Heat-bath dynamics of the paths of a 4-state Markov chain

A doubly infinite sequence of the letters a, b, c, d is a stationary Markov chain, whose transition matrix is [[1,2,1,1], [2,0,2,1], [2,2,1,0], [2,1,1,1]]/5. At rate 1 each site is redrawn given all the others. Bound the generator's gap Δ in equilibrium.

All bounds are rounded outwards (lower ones down, upper ones up). The percentage width comes from the printed bounds, as does the percentage after “at least”, which is rounded down.

Minus the generator is H = Σhᵢ, with projectors hᵢ = 1 − (conditional average over site i). In each context, with a dot for that site, the odds of a:b:c:d are
1:4:2:2 in a·a
2:0:2:1 in a·b b·c
1:4:1:1 in a·c
1:2:0:1 in a·d
1:0:2:1 in b·a
4:0:4:1 in b·b
2:0:0:1 in b·d
1:2:1:0 in c·a
2:0:1:0 in c·b
2:4:1:0 in c·c
1:1:0:0 in c·d
1:1:1:1 in d·a
4:0:2:1 in d·b
2:2:1:1 in d·c
2:1:0:1 in d·d
The moves connect all fillings of 2 or more sites, so only constants are invariant.

Path coupling gives Δ ≥ κ if a one-site difference between two copies always heals faster, by κ, than it spreads. The same update rule extends to forbidden configurations, so the copies may pass through those. The difference heals at rate 1, and spreads at the total variation by which it shifts a neighbour's law. When the site beyond is a, b, c, d, that is:
difference | left | right | worst total
a/b | 7/15, 7/36, 1/2, 5/14 | 4/9, 4/45, 4/7, 1/2 | 15/14
a/c | 10/63, 3/20, 3/28, 1/6 | 2/9, 4/15, 1/7, 1/4 | 13/30
a/d | 2/9, 1/2, 1/4, 1/4 | 7/36, 6/35, 5/21, 1/4 | 3/4
b/c | 4/7, 4/45, 4/7, 5/14 | 1/2, 2/9, 4/7, 1/2 | 8/7
b/d | 11/20, 4/9, 1/2, 5/14 | 1/4, 10/63, 1/3, 1/4 | 53/60
c/d | 3/14, 2/5, 3/14, 1/4 | 1/4, 1/7, 5/21, 1/4 | 13/20
So κ = 1 − 8/7 = −1/7, which fails.

H² is H plus anticommutators, and only nearby ones can be negative. They obey {hᵢ,hⱼ} ≥ −c(hᵢ + hⱼ), with c the largest canonical correlation below 1 between the two sites, given the rest. The leading cases, one for each nonzero value:
context | joint weights | c²
a··a | [[1,4,2,2], [4,0,8,4], [2,4,2,0], [2,2,2,2]] | 362880x³ − 106792x² + 4082x − 25 = 0, x = 0.250
a··c | [[1,4,1,1], [4,0,4,2], [2,4,1,0], [2,2,1,1]] | 370440x³ − 120617x² + 3673x − 20 = 0, x = 0.292
a··d | [[1,2,0,1], [4,0,0,2], [2,2,0,0], [2,1,0,1]] | 4320x² − 1244x + 47 = 0, x = 0.243
b··d | [[2,4,0,2], [0,0,0,0], [4,4,0,0], [2,1,0,1]] | 432x² − 69x + 2 = 0, x = (23 + √145)/288
c··a | [[1,4,2,2], [2,0,4,2], [1,2,1,0], [0,0,0,0]] | 24192x² − 7240x + 289 = 0, x = 0.252
c··c | [[2,8,2,2], [4,0,4,2], [2,4,1,0], [0,0,0,0]] | (28x − 1)(490x − 149) = 0, x = 149/490
c··d | [[1,2,0,1], [2,0,0,1], [1,1,0,0], [0,0,0,0]] | (16x − 1)(4x − 1) = 0, x = 1/4
d··a | [[1,4,2,2], [1,0,2,1], [1,2,1,0], [1,1,1,1]] | (112x − 1)(3456x² − 688x + 25) = 0, x = (43 + √499)/432
d··c | [[2,8,2,2], [2,0,2,1], [2,4,1,0], [2,2,1,1]] | (28x − 1)(17640x² − 3313x + 25) = 0, x = 0.180
d··d | [[2,4,0,2], [2,0,0,1], [2,2,0,0], [2,1,0,1]] | (16x − 1)(112x − 17) = 0, x = 17/112
So c ≤ 0.552: H² ≥ (1 − 2c)H has coefficient −0.104 and fails.

The transfer matrix on a, b, c, d is [[1,2,1,1], [2,0,2,1], [2,2,1,0], [2,1,1,1]]/5. From (5x + 1)(x − 1)(25x² + 5x − 1) = 0 its top eigenvalue is 1, with left vector (29, 23, 22, 13) and right (1, 1, 1, 1). So P(aa) = 1/15, P(ab) = 2/15, P(ac) = 1/15, P(ad) = 1/15, P(ba) = 46/435, P(bc) = 46/435, P(bd) = 23/435, P(ca) = 44/435, P(cb) = 44/435, P(cc) = 22/435, P(da) = 26/435, P(db) = 13/435, P(dc) = 13/435, P(dd) = 13/435.

Upper bounds. A test function Σₓe^(ikx)uₓ gives Δ ≤ f/S, its Dirichlet form over its variance, per site. Below, [w] is 1 where the string w occurs and 0 elsewhere. For u = [b] at k = π, f sums probability × rate × |change|² over one direction of each move that contributes: a(b→a)a 4/75 × 1/9 × 1; a(b→a)c 4/75 × 1/7 × 1; a(b→a)d 2/75 × 1/4 × 1; a(c→b)a 2/75 × 4/9 × 1; a(c→b)c 1/75 × 4/7 × 1; a(d→b)a 2/75 × 4/9 × 1; a(d→b)c 1/75 × 4/7 × 1; a(d→b)d 1/75 × 1/2 × 1; c(b→a)a 88/2175 × 1/4 × 1; c(b→a)c 88/2175 × 2/7 × 1; c(b→a)d 44/2175 × 1/2 × 1; c(c→b)a 44/2175 × 1/2 × 1; c(c→b)c 22/2175 × 4/7 × 1; d(b→a)a 26/2175 × 1/4 × 1; d(b→a)c 26/2175 × 1/3 × 1; d(b→a)d 13/2175 × 1/2 × 1; d(c→b)a 26/2175 × 1/4 × 1; d(c→b)c 13/2175 × 1/3 × 1; d(d→b)a 26/2175 × 1/4 × 1; d(d→b)c 13/2175 × 1/3 × 1; d(d→b)d 13/2175 × 1/4 × 1. S is the Fourier sum of the covariances at all distances, and both come from unrounded values. The best few distinct bounds from each length of string, with k the best multiple of π/2 or π/3 for each u:
u | mean | covariance at distance 0, 1, … | k | S | f | Δ ≤
[b] | 23/87 | 1472/7569, −529/7569, 0.0253 | π | 1357/3306 | 0.135 | 0.329
[a] − [b] | 2/29 | 1496/2523, −149/841, 0.0592 | π | 618/551 | 0.454 | 0.405
[b] − [c] | 1/87 | 3914/7569, −0.156, 0.0523 | π | 1627/1653 | 0.381 | 0.388
[b] − [d] | 10/87 | 3032/7569, −0.0661, 0.0323 | π | 1036/1653 | 0.3173 | 0.507
[ab] | 2/15 | 26/225, −4/225, 4/1125 | π | 4/25 | 0.129 | 0.807
[bc] | 46/435 | 0.0946, −0.0112, 0.00574 | π | 0.1313 | 0.1055 | 0.804
Optimizing u on 2, 3, 4, 5 sites (10, 35, 122, 426 parameters, 0.7 s) gives Δ ≤ 0.319, 0.305, 0.304, 0.304 at k = π.

Lower bounds. Let εₘ be the least nonzero level of m consecutive terms with the worst fixed boundary. Terms more than 1 apart commute, so their products are ≥ 0, and ‖h‖ ≤ 1. Squaring the block and adding its translates, as Knabe did, then gives Δ ≥ (mεₘ − 1)/(m − 1). Gosset and Mozgunov's weights j(m + 1 − j) on the terms give (25/21)(ε₄ − 1/5) at m = 4. A semidefinite program also finds a γ for which H² − γH splits into positive m-term pieces and positive distant products, so Δ ≥ γ.
m | largest matrix | εₘ ≥ | that boundary | Knabe | Gosset–Mozgunov | unknowns in the program | γ | seconds
2 | 14 | 0.4485 | c…c | none | none | 54 | 0.0418 | 0.07
3 | 49 | 0.3841 | c…c | 0.0761 | 0.116 | 869 | 0.275 | 0.5
4 | 171 | 0.3607 | c…c | 0.1476 | 0.191 | – | not run | 0.09

So 0.275 ≤ Δ ≤ 0.304, a width of 9.5% of the upper bound. The level ε₄ exceeds Δ by at least 18%.